Free energy of the face-cubic antiferromagnet on the triangular lattice

The infinite triangular lattice has a site at each integer (x,y). Bonds join sites that differ by (1,0), (0,1) or (1,−1). Each site has a unit vector along one of the axes X, Y, Z or their opposites x, y, z, and cᵢⱼ is the scalar product of two of them. The Boltzmann weight has a factor (1/2)^cᵢⱼ for each bond. Z sums these weights on a box of N sites with free boundaries. Bound p = lim (ln Z)/N, which is −βf per site.

Bounds are rounded outwards (lower ones down, upper ones up). Gaps and percentages come from the printed numbers.

The best product state found is uniform. Its mean log weight is zero, so its entropy gives p ≥ 1.7917 (Gibbs–Bogoliubov).

Order the sites by y, then x, and write the weight as a product of one factor W per site, which depends on that site and on a few earlier ones, its shield. Summing over the last site turns its W into a number R(shield), and so on backwards, so each site multiplies Z by between min R and max R. Moving a positive factor from some sites in one W to their translates in another leaves p unchanged, and can make R more even. Site 0 is the origin, and its shield is the first k of 1, 2, … = (−1,0), (1,−1), (0,−1), (2,−1), (3,−1), (−2,0), (4,−1). Shield states are listed up to rotations and reflections of all the spins together.

With nothing moved, only the sites that interact with site 0 matter.
W = (1/2)^(c₀₁ + c₀₂ + c₀₃), so R(XXX) = 1/8 + 4 + 8 = 97/8, R(XXY) = R(XYX) = R(XYY) = 1/4 + 1/2 + 2 + 4 + 2 = 35/4, R(XYZ) = 3×1/2 + 3×2 = 15/2, and otherwise R = 13/2.
Hence 13/2 ≤ e^p ≤ 97/8, and 1.871 ≤ p ≤ 2.496.

At k = 3, move factors from 1,3 to 0,2 and 2,3 to 0,1.
W = (1/2)^(c₀₁ + c₀₂ + c₀₃) · (8/7)^(c₀₁ + c₀₂ − c₁₃ − c₂₃), so R(XXX) = 7.877, R(XXY) = 7.889, R(XXx) = 0.853 + 4×1.306 + 2.000 = 8.077, R(XYX) = R(XYY) = 7.094, R(XYZ) = 7.143, R(XYx) = R(XYy) = 7.245, R(XxX) = R(XxY) = R(Xxx) = 0.500 + 4 + 2.000 = 6.500.
Hence, rounding outwards, 6.500 ≤ e^p ≤ 8.078, and 1.871 ≤ p ≤ 2.090.

At k = 4, move factors from 1,2 to 0,4; 1,3 to 0,2; 2,3 to 0,1 and 2,4 to 1,0.
W = (1/2)^(c₀₁ + c₀₂ + c₀₃) · (12/11)^(c₀₄ − c₁₂) · (17/15)^(c₀₂ − c₁₃) · (15/13)^(c₀₁ − c₂₃) · (47/48)^(c₀₁ − c₂₄). The 48 sums run from R(XxXX) = 0.5913 + 4×1.0875 + 2.0000 ≈ 6.941 to R(XxXx) = 0.5183 + 4×1.1343 + 2.4825 = 7.538.
Hence, rounding outwards, 6.941 ≤ e^p ≤ 7.538, and 1.937 ≤ p ≤ 2.020.

Next, arbitrary moved factors are optimized for each side separately, the lower one by a local search. The upper bound is then the Markov entropy decomposition, which replaces the entropy per site by that of a site given its shield. Gaps are relative to Δ = p − 1.7918, the gain over uniformly random states, which is 0.184 at the midpoint of the best bounds.
k | shield states | p ≥ | p ≤ | gap/Δ | time
3 | 11 | 1.871 | 2.074 | 110% | 0.09 s
4 | 48 | 1.956 | 1.995 | 21% | 0.1 s
5 | 236 | 1.956 | 1.992 | 20% | 0.2 s
6 | 1,248 | 1.9732 | 1.9791 | 3.2% | 1 s
7 | 6,896 | 1.9734 | 1.9788 | 2.9% | 9 s

Adding (−2,0) at k = 6 divides the gap by 6.1, while adding (4,−1) at k = 7 removes 8.5% of it. The Bethe approximation, 2.0319, lies 29% of Δ above the best upper bound. At k = 5, the upper bound is 2.496 with nothing moved, no better with one-site factors, 1.994 with pairs and 1.992 with triples, as with all factors.

The local distribution that attains the k = 7 upper bound has, uncertified, ⟨cᵢⱼ⟩ = −0.161, against 0 in the product state. With the weight (1/2)^(cᵢⱼ) changed to w^(cᵢⱼ), the bounds on p are these.
w | product state ≥ | k = 5 ≥ | k = 5 ≤
1/5 | 2.229 | 2.427 | 2.628
1/3 | 1.825 | 2.142 | 2.239
2/5 | 1.791 | 2.053 | 2.119
1/2 | 1.791 | 1.956 | 1.992
3/5 | 1.791 | 1.889 | 1.906
2/3 | 1.791 | 1.8564 | 1.8658
4/5 | 1.791 | 1.8134 | 1.8154